The best shape of cluster for the t–J model on the fluorite net at n = 1/2

Spin-½ electrons move on an infinite three-dimensional lattice with sites A, B and C in each cell, and the operators c are projected so that no site is doubly occupied. Each cell's bonds, with the far end's cell offset in brackets, are A–B, A–C, A–C(1,0,0), B–A(1,0,0), A–C(0,1,0), B–A(0,1,0), A–C(0,0,1), B–A(0,0,1). Coordination numbers are 8 for A, and 4 for B and C.

  H = Σ_bonds [−t T_ij + J(S_i·S_j − (1/4) n_i n_j)],

with T_ij = Σ_σ (c†_iσ c_jσ + h.c.), n_i = n_i↑ + n_i↓ and S_i the spin at i. Here t = 1 and J = 1. There are n = 1/2 electrons per site, or 3/2 per cell, and e is the ground-state energy per site.

Which of these clusters of eight sites gives the highest lower bound on e? Sites are named by position, so B100 is site B of cell (1,0,0).
  (a) A000 B000 A001 B001 A010 A011 A101 C110
  (b) A001 B001 A010 B010 A011 B100 A101 C110
  (c) A011 B011 A101 B101 A110 B110 A111 B111
  (d) B001 B010 A011 B011 C011 C012 C021 C111
  (e) A010 B010 A011 C011 A100 B100 A110 C120
  (f) A010 B010 C011 A100 B100 A110 C110 C111
  (g) A010 B010 A011 C011 B100 A110 C110 C111
  (h) A000 B000 A001 C001 A010 C010 C011 A100
  (i) A000 B000 A001 C001 A010 C010 A100 C100

Bounds are rounded outwards (lower ones down, upper ones up). Gaps come from the printed numbers.

Averaging a ground state over the lattice's symmetries keeps its energy and gives equivalent terms equal means. The equivalent sites are B ~ C. So if a cluster operator h has the same total coefficient, for each type of term, as one cell of H − μ Σ n_i, then 3e − 1.5μ = ⟨h⟩, which is at least the lowest level λ of h over all sectors of particle number and Sᶻ. Each bound has its own best μ, and a cluster's means refer to a mixture of the lowest states of h with the right density. A cell has eight bonds, so with the sites numbered as listed, equal weights are:
cluster | bonds | shape | weight of a bond | of a site (A, B)
(a) | 12 23 25 34 46 47 58 | tree | 8/7 | 1/5, 2/3
(b) | 12 25 27 34 38 45 67 | tree | 8/7 | 1/4, 1/2
(c) | 12 27 34 47 56 67 78 | tree | 8/7 | 1/4, 1/2
(d) | 13 23 34 35 36 37 38 | star | 8/7 | 1, 2/7
(e) | 12 14 23 27 34 56 67 78 | 4-ring, four dangling sites | 1 | 1/4, 1/2
(f) | 12 13 17 26 45 47 56 67 68 | two 4-rings, two dangling sites | 8/9 | 1/3, 2/5
(g) | 12 14 17 23 26 34 38 56 67 68 | three 4-rings, one dangling site | 4/5 | 1/3, 2/5
(h) | 12 14 16 23 25 28 34 37 56 57 | three 4-rings, one dangling site | 4/5 | 1/4, 1/2
(i) | 12 14 16 18 23 25 27 34 56 78 | three 4-rings | 4/5 | 1/4, 1/2

Upper bounds come from trial states. Uncorrelated sites, filled at random, have energy −1/6. A Fermi sea with one fixed spin direction on each site in a doubled cell (a net spin of 0.08 per site, densities that differ by up to 0.80 on equivalent sites) gives e ≤ −0.9231. Separate rods holding 2/3 of the bonds, in matrix-product states of bond dimension 120, give e ≤ −1.0334. A gap is the distance from a lower bound to −1.0334, relative to the energy −1/6 + 1.0334 ≈ 0.8667 gained over the uncorrelated sites.

Each bound is at its best μ. N lists the particle numbers in one optimal mixture, with uncertified probabilities.
cluster | equal weights | optimized weights | gap | N | seconds
(a) | −2.1063 | −1.9808 | 109% | 4 (0.83), 5 (0.17) | 1
(b) | −2.1346 | −1.9868 | 110% | 4 (0.91), 5 (0.09) | 2
(c) | −2.0464 | −1.8579 | 95% | 2 (0.065), 4 (0.705), 5 (0.192), 7 (0.038) | 0.8
(d) | −1.5239 | −1.5239 | 57% | 2 (0.454), 3 (0.048), 4 (0.124), 5 (0.159), 6 (0.155), 7 (0.059), others (0.001) | 1
(e) | −2.0933 | −1.9414 | 105% | 4 (0.92), 5 (0.08) | 1
(f) | −1.8571 | −1.7652 | 84% | 4 (0.96), 5 (0.04) | 1
(g) | −1.7554 | −1.7203 | 79% | 4 (0.97), 5 (0.03) | 0.7
(h) | −1.7074 | −1.6705 | 74% | 3 (0.056), 4 (0.839), 5 (0.105) | 0.6
(i) | −1.7604 | −1.6651 | 73% | 4 (0.91), 5 (0.09) | 0.7

Cluster (d) is best either way. More bonds do not settle it: (g) has 10, against 7 in (d). Reweighting helps (c) most, by 0.1885.

The weights of (b), at μ = −1.48, round to
  h = −1.25 T_12 − 2.27 T_25 − 2.09 T_27 − 0.29 T_34 − 0.05 T_38 − 1.14 T_45 − 0.91 T_67 + 0.65 S_1·S_2 + 2.39 S_2·S_5 + 2.1 S_2·S_7 + 0.08 S_3·S_4 + 1.45 S_4·S_5 + 1.33 S_6·S_7 − 0.06 n_1 n_2 − 0.35 n_2 n_5 − 0.32 n_2 n_7 − 0.28 n_3 n_4 − 0.13 n_3 n_8 − 0.41 n_4 n_5 − 0.45 n_6 n_7 − 0.31 n_1 + 0.2 n_3 + 0.85 n_5 + 0.74 n_7 + 1.64 n_2 + 0.74 n_4 + 0.51 n_6 + 0.07 n_8.
With 0, 1, 2, … electrons the lowest levels are about 0.00, −2.42, −3.60, −3.734, −3.743, −3.742, −3.68, −3.39, −1.19. The proved minimum gives e ≥ [−3.7427 − 1.48 × 1.5]/3 ≥ −1.9876. A separate certificate, not shown, has less rounded coefficients, and its own minimum over all particle numbers gives −1.9868.

The weights of (i), at μ = −1.17, round to
  h = −1.27 T_12 − 2.4(T_14 + T_16 + T_18)/3 − 2.68(T_23 + T_25 + T_27)/3 − 1.65(T_34 + T_56 + T_78)/3 + 1.39 S_1·S_2 + 2.49(S_1·S_4 + S_1·S_6 + S_1·S_8)/3 + 3.97(S_2·S_3 + S_2·S_5 + S_2·S_7)/3 + 0.15(S_3·S_4 + S_5·S_6 + S_7·S_8)/3 − 0.09 n_1 n_2 − 0.08(n_1 n_4 + n_1 n_6 + n_1 n_8)/3 − 0.29(n_2 n_3 + n_2 n_5 + n_2 n_7)/3 − 1.54(n_3 n_4 + n_5 n_6 + n_7 n_8)/3 + 0.26 n_1 + 0.91(n_3 + n_5 + n_7)/3 + 1.12 n_2 + 1.22(n_4 + n_6 + n_8)/3.
The levels are about 0.00, −1.89, −3.17, −3.223, −3.243, −3.242, −3.03, −2.28, −1.52. The proved minimum gives e ≥ [−3.2426 − 1.17 × 1.5]/3 ≥ −1.6659. A separate certificate with less rounded coefficients gives −1.6651.

For (d) the weights, at μ = 0, round to
  h = −8(T_13 + T_23 + T_34 + T_35 + T_36 + T_37 + T_38)/7 + 8(S_1·S_3 + S_2·S_3 + S_3·S_4 + S_3·S_5 + S_3·S_6 + S_3·S_7 + S_3·S_8)/7 − 2(n_1 n_3 + n_2 n_3 + n_3 n_4 + n_3 n_5 + n_3 n_6 + n_3 n_7 + n_3 n_8)/7.
The levels are about 0.00, −3.02, −4.571, −4.571, −4.571, −4.571, −4.571, −4.571, −4.571. The proved minimum gives e ≥ −4.5715/3 ≥ −1.5239.

The gap 0.4905 of (d) splits among the terms of H by the difference of their uncertified means:
term | coefficient per site | mean in the bound | in the best trial state | part of the gap
T_ij | −8/3 | 0.431 | 0.280 | 0.403
S_i·S_j | 8/3 | −0.077 | −0.045 | 0.085
n_i n_j | −2/3 | 0.254 | 0.249 | 0.003

Two shapes can share H, each adding its own λ. Pairing (d) with (a), (b), (c), (e), (f), (g), (h) or (i) gains nothing at this precision.

Result: −1.5239 ≤ e ≤ −1.0334, a gap of 57%. The lower bound comes from cluster (d), as worked above. The best mean-field energy found, −0.9231, is too high by 0.1103 to 0.6008.

With J tripled, the optimized bounds become (a) −2.8411, (b) −2.8601, (c) −2.7793, (d) −2.6339, (e) −2.7954, (f) −2.6893, (g) −2.6758, (h) −2.6523 and (i) −2.6496, so the lead is unchanged.